Proving the ground-state spin of a seven-site cluster with 12 bonds as a hopping varies

The seven sites have one orbital each, and the 12 bonds are 1–2–…–7, 1–6, 1–7, 2–7, 3–6, 4–7 and 5–7. The Hamiltonian is H = −t Σ hᵢⱼ + U Σ nᵢ↑nᵢ↓, where hᵢⱼ = Σσ (c†ᵢσ cⱼσ + h.c.) hops along a bond. Here t = 1 and U = 6, so energies are in units of t.

Let H(λ) be this Hamiltonian with the hopping on 1–7 and 5–7 multiplied by λ. E(S) is the finite model's lowest energy with six electrons and total spin S. Which spin is lowest at each point of 1.2 ≤ λ ≤ 2.4?

Lower bounds are rounded down, intervals where the spin is proved are rounded inwards, and those that contain a crossing outwards. Percentages come from the printed intervals.

Values on a grid prove nothing in between, but each E is a minimum of functions linear in λ, and so is concave. It therefore lies above the chord through any two lower bounds, between their points, and below the straight line ⟨H(λ)⟩ of any one trial state, whose slope is that state's hopping energy on the scaled bonds per unit λ. The lower bounds below come from verified Cholesky factorizations (the numbers of multiplets are 490 for S = 0 and 588 for S = 1; 0.8 s in all), and the lines from the lowest state at each point, rounded upwards.

λ | E(0) ≥ | line above E(0) | E(1) ≥ | line above E(1) | other spins ≥
1.2 | −6.2153 | −4.2389 − 1.6468λ | −6.1419 | −4.0602 − 1.7346λ | −5.3313
1.8 | −7.2548 | −3.9815 − 1.8184λ | −7.2460 | −3.7555 − 1.9391λ | −6.4141
1.88 | −7.4012 | −3.9378 − 1.8422λ | −7.4021 | −3.71 − 1.9638λ | −6.5679
2 | −7.6245 | −3.8666 − 1.8788λ | −7.6399 | −3.6398 − 2λ | −6.8024
2.4 | −8.4027 | −3.5615 − 2.0171λ | −8.4630 | −3.391 − 2.1132λ | −7.6147

The lines above E(0) from λ = 1.2 and 1.8 meet at λ ≈ 1.500, at a height of −6.7091. The nearest rival chord, under E(1), is at −6.6940 there and clears both ends too, so S = 0 on that whole interval. Between λ = 1.8 and 1.88, the chord under E(1) minus the line −3.9815 − 1.8184λ above E(0) goes from 0.00862 to −0.002008, which gives S = 0 from 1.8 up to 1.864. Between λ = 2 and 1.88, the chord under E(0) minus the line −3.6398 − 2λ above E(1) goes from 0.0153 to −0.0014, which gives S = 1 from 2 down to 1.891. The points were chosen one at a time, each near the middle of a long stretch that was still open. Using every interval's chords and the lines from its two ends, they decide this much:

point added | proved | share of the range left open
1.2 and 2.4 | S = 0 on (1.2, 1.45); S = 1 on (2.2, 2.4) | 63%
2 | S = 0 on (1.2, 1.52); S = 1 on (1.94, 2.4) | 35%
1.8 | S = 0 on (1.2, 1.857); S = 1 on (1.899, 2.4) | 3.5%
1.88 | S = 0 on (1.2, 1.8711); S = 1 on (1.8745, 2.4) | 0.28%

The singlet and the triplet cross somewhere in 1.8711 ≤ λ ≤ 1.8745. At λ = 1.88 their lines' slopes are −1.8422 and −1.9638, so raising λ favours the triplet.